A lower bound worked in full for HAlOH with its H1–O–Al–H2 dihedral at 90°, (3e, 3o)

The model geometry is planar Cs, with these bond lengths in Å: Al–O 1.71; O–H1 0.96; Al–H2 1.61. Angles: H1–O–Al 125°, H2–Al–O 115°. Dihedral: H1–O–Al–H2 180°. From there the two halves turn rigidly about Al–O, until the dihedral H1–O–Al–H2 is 90°. H is the Coulomb Hamiltonian of 3 electrons in the 3 natural orbitals of a doublet CASSCF/cc-pVDZ solution, with 10 inner orbitals kept full.

Orbitals (main atomic weights; outer means beyond the valence shells):
1: σ(Al–O); O 2p 75%, Al 3p 9%
2: on Al; Al 3p 49%, Al 3s 39%
3: partly outer

With E_pq = Σ_σ a†_pσ a_qσ, and leaving out the constant energy of the nuclei and inner orbitals, H = Σ h_pq E_pq + ½ Σ (pq|rs)(E_pq E_rs − δ_qr E_ps). The integrals below, rounded to whole millihartrees (mEh), define this finite model, whose lower bounds say nothing about the continuum. Those not related to them by permutation symmetry are zero.
h₁₁ = −1669, h₂₂ = −810, h₃₃ = −546, h₁₂ = 60, h₁₃ = 182, h₂₃ = −113
(11|11) = 741, (22|22) = 373, (33|33) = 638, (11|22) = 260, (11|33) = 665, (22|33) = 277
(12|12) = 16, (13|13) = 174, (23|23) = 21
(11|12) = −70, (11|13) = −192, (11|23) = 79, (12|13) = 44, (12|22) = 15, (12|23) = −10, (12|33) = −54, (13|22) = 7, (13|23) = −31, (13|33) = −164, (22|23) = −13, (23|33) = 72

Enclose its lowest doublet energy E by a trial state and a certificate short enough to check.

Energy bounds are rounded outwards (lower ones down, upper ones up), and floors on eigenvalues and the certificate's constant are rounded down. Gaps come from the printed energies.

The determinant Φ with occupations |210⟩ has E₀ = 2h₁₁ + h₂₂ + (11|11) + 2(11|22) − (12|12) = −2903. These orthogonal functions have its spin:
E₃₁²Φ/2, with coupling to Φ (13|13) = 174, lies −2h₁₁ + 2h₃₃ − (11|11) + (33|33) − 2(11|22) + 2(22|33) + (12|12) − (23|23) = 2172 above it
E₂₁E₃₁Φ, with coupling to Φ (12|13) = 44, lies −2h₁₁ + h₂₂ + h₃₃ − (11|11) + (22|22) − 2(11|22) + 2(22|33) + (12|12) − (23|23) = 1643 above it
E₃₁E₃₂Φ, with coupling to Φ (13|23) = −31
On Φ and these, H − E₀ has the lower triangle [0; 174, 2172; 44, −54, 1643; −31, 17, 10, 1936]. The coefficients 1, −0.08, −0.03, 0.02 give E ≤ −2903 − 15.8917/1.0077 ≤ −2918.77. Full CI, which is numerically exact, gives E ≤ −2918.914, so the correlation energy E₀ − E is 15.914 mEh.

On 3 electrons, H is a sum over pairs of K = (h + h′)/2 + v, where h and h′ act on the pair's two electrons and v is their repulsion. A doublet has on average 1.5 singlet and 1.5 triplet pairs. Each costs at least K's lowest eigenvalue for its spin (the D condition). The normalized pair 11 has 2×(−1669)/2 + 741 = −928.0, and 12 has (−1669 − 810)/2 + 260 ± 16. Here are K's blocks, as rounded lower triangles, each with a floor on its eigenvalues that was proved by exact elimination.
Singlet 11, 12, 13, 22, 23, 33: [−928.0; −56.6, −963.5; −142.8, 66.5, −268.5; 16.0, 63.6, −14.1, −437.0; 62.2, 88.0, −55.0, −98.3, −380.0; 174.0, −43.8, −103.2, 21.0, 21.9, 92.0] ≥ −1037.1
Triplet 12, 13, 23: [−995.5; −21.5, −616.5; −108.0, 7.0, −422.0] ≥ −1016.2
So E ≥ −1.5×1037.1 − 1.5×1016.2 ≥ −3080.0, a gap of 1012% of the correlation energy.

Holes give the Q condition. The full shell has the Fock elements F₁₁ = −1669 + 741 + 2×260 − 16 + 2×665 − 174 = 732, F₂₂ = −810 + 373 + 2×260 − 16 + 2×277 − 21 = 600, F₃₃ = −546 + 638 + 2×665 − 174 + 2×277 − 21 = 1781, F₁₂ = −72, F₁₃ = −150 and F₂₃ = 60, and the energy tr(h + F) = 88. Its 3 holes have −F for h and the same repulsion, and form 1.5 singlet and 1.5 triplet pairs.
Singlet 11, 12, 13, 22, 23, 33: [9.0; −48.1, −390.0; −165.5, 93.0, −417.5; 16.0, 72.1, −14.1, −227.0; 62.2, 72.0, −49.0, −60.8, −892.5; 174.0, −43.8, −125.9, 21.0, 59.4, −1143.0] ≥ −1191.8
Triplet 12, 13, 23: [−422.0; 5.0, −765.5; −92.0, 13.0, −934.5] ≥ −951.6
So E ≥ 88 − 1.5×1191.8 − 1.5×951.6 = −3127.1, a gap of 1308%.

Subtracting squares first does better. Let γ_pq = ⟨E_pq⟩ and Γ_pq,rs = Σ_στ ⟨a†_pσ a†_qτ a_sτ a_rσ⟩ = Γ_qp,sr = Γ_rs,pq in a real state, so that ⟨H⟩ = Σ h_pq γ_pq + ½ Σ (pr|qs) Γ_pq,rs. ‖B‖² is ⟨B†B⟩ summed over any spin components, P†_pq = a†_p↑a†_q↓ + a†_q↑a†_p↓ (one term if p = q), and σ_pq = a†_p σ a_q with Pauli's matrices.
s₁ = ‖P†₁₁ − 0.09P†₁₂ + 0.08P†₃₃ + 0.03P†₂₃‖² = 1.0244 − 1.0081γ₁₁ − 0.009γ₂₂ − 0.0073γ₃₃ + 0.18γ₁₂ + 0.0054γ₁₃ − 0.0048γ₂₃ + 0.5Γ₁₁,₁₁ + 0.0081Γ₁₂,₁₂ + 0.0081Γ₁₂,₂₁ + 0.0009Γ₂₃,₂₃ + 0.0009Γ₂₃,₃₂ + 0.0032Γ₃₃,₃₃ − 0.18Γ₁₁,₁₂ + 0.06Γ₁₁,₂₃ + 0.08Γ₁₁,₃₃ − 0.0054Γ₁₂,₂₃ − 0.0054Γ₁₂,₃₂ − 0.0144Γ₁₂,₃₃ + 0.0048Γ₂₃,₃₃
s₂ = ‖σ₁₁ + 0.79σ₁₃ − 0.07σ₃₁‖² = 3.0147γ₁₁ + 1.8723γ₃₃ + 4.74γ₁₃ − 3Γ₁₁,₁₁ − 1.258Γ₁₃,₁₃ − 0.629Γ₁₃,₃₁ − 4.32Γ₁₁,₁₃ + 0.3318Γ₁₁,₃₃
s₃ = ‖P†₁₃ + 0.43P†₁₂ − 0.04P†₂₃‖² = 2.373 − 1.1849γ₁₁ − 0.1865γ₂₂ − 1.0016γ₃₃ + 0.08γ₁₂ + 0.0344γ₁₃ − 0.86γ₂₃ + 0.1849Γ₁₂,₁₂ + 0.1849Γ₁₂,₂₁ + Γ₁₃,₁₃ + Γ₁₃,₃₁ + 0.0016Γ₂₃,₂₃ + 0.0016Γ₂₃,₃₂ + 0.86Γ₁₂,₁₃ − 0.0344Γ₁₂,₂₃ + 0.86Γ₁₂,₃₁ − 0.0344Γ₁₂,₃₂ − 0.08Γ₁₃,₂₃ − 0.08Γ₁₃,₃₂
s₄ = ‖P†₂₂ + 0.1P†₁₁‖² = 1.01 − 0.01γ₁₁ − γ₂₂ + 0.005Γ₁₁,₁₁ + 0.5Γ₂₂,₂₂ + 0.1Γ₁₁,₂₂
s₅ = ‖σ₃₃ + 0.37σ₂₃‖² = 3.4107γ₃₃ − 0.2738Γ₂₃,₂₃ − 0.1369Γ₂₃,₃₂ − 3Γ₃₃,₃₃ − 2.22Γ₂₃,₃₃

In ⟨H⟩ − 880s₁ − 89.2s₂ − 104s₃ − 188s₄ − 94.4s₅, these coefficients change:
constant: −1.0244×880 − 2.373×104 − 1.01×188 ≥ −1338.15
γ₁₁: −1669 + 1.0081×880 − 3.0147×89.2 + 1.1849×104 + 0.01×188 ≈ −925.67
γ₂₂: −810 + 0.009×880 + 0.1865×104 + 188 ≈ −594.68
γ₃₃: −546 + 0.0073×880 − 1.8723×89.2 + 1.0016×104 − 3.4107×94.4 ≈ −924.39
γ₁₂: 120 − 0.18×880 − 0.08×104 = −46.72
γ₁₃: 364 − 0.0054×880 − 4.74×89.2 − 0.0344×104 ≈ −67.14
γ₂₃: −226 + 0.0048×880 + 0.86×104 ≈ −132.34
Γ₁₁,₁₁: 370.5 − 0.5×880 + 3×89.2 − 0.005×188 = 197.16
Γ₁₂,₁₂: 260 − 0.0081×880 − 0.1849×104 ≈ 233.64
Γ₁₂,₂₁: 16 − 0.0081×880 − 0.1849×104 ≈ −10.36
Γ₁₃,₁₃: 665 + 1.258×89.2 − 104 ≈ 673.21
Γ₁₃,₃₁: 174 + 0.629×89.2 − 104 ≈ 126.11
Γ₂₂,₂₂: 186.5 − 0.5×188 = 92.5
Γ₂₃,₂₃: 277 − 0.0009×880 − 0.0016×104 + 0.2738×94.4 ≈ 301.89
Γ₂₃,₃₂: 21 − 0.0009×880 − 0.0016×104 + 0.1369×94.4 ≈ 32.96
Γ₃₃,₃₃: 319 − 0.0032×880 + 3×94.4 ≈ 599.38
Γ₁₁,₁₂: −140 + 0.18×880 = 18.4
Γ₁₁,₁₃: −384 + 4.32×89.2 ≈ 1.34
Γ₁₁,₂₂: 16 − 0.1×188 = −2.8
Γ₁₁,₂₃: 88 − 0.06×880 = 35.2
Γ₁₁,₃₃: 174 − 0.08×880 − 0.3318×89.2 ≈ 74
Γ₁₂,₁₃: 158 − 0.86×104 = 68.56
Γ₁₂,₂₃: −20 + 0.0054×880 + 0.0344×104 ≈ −11.67
Γ₁₂,₃₁: 88 − 0.86×104 = −1.44
Γ₁₂,₃₂: 14 + 0.0054×880 + 0.0344×104 ≈ 22.33
Γ₁₂,₃₃: −62 + 0.0144×880 ≈ −49.33
Γ₁₃,₂₃: −108 + 0.08×104 = −99.68
Γ₁₃,₃₂: −62 + 0.08×104 = −53.68
Γ₂₃,₃₃: 144 − 0.0048×880 + 2.22×94.4 ≈ 349.34
Sharing each, unrounded, among its equal moments gives new integrals, and a new K.
Singlet 11, 12, 13, 22, 23, 33: [−531.35; −3.51, −536.89; −22.79, 0.48, −125.71; −2.80, 4.70, −14.14, −409.68; 24.89, −11.45, −88.36, −65.17, −424.68; 74.00, −34.88, −255.67, 21.00, 200.24, 274.38] ≥ −538.97
Triplet 12, 13, 23: [−516.18; 1.92, −377.92; −0.22, −34.68, −490.61] ≥ −516.22
So E ≥ −1338.15 − 1.5×538.97 − 1.5×516.22 ≥ −2920.94, a gap of 13%, and with the short trial state −2920.94 ≤ E ≤ −2918.77.

What each square buys, with the weights optimized afresh each time:
square | E ≥ with those up to it | E ≥ with all but it
s₁ | −3061.3 | −3018.4
s₂ | −2932.9 | −3060.9
s₃ | −2929.6 | −2930.6
s₄ | −2925.4 | −2929.0
s₅ | −2921.0 | −2925.4

A semidefinite program over all squares of aa, a†a† and a†a (DQG) certifies −2918.928 (a gap of 0.088%, in 0.04 s). Adding T1 and T2′, the sums of two squares of cubic operators whose three-electron terms cancel, gives −2918.915 (exact but for rounding).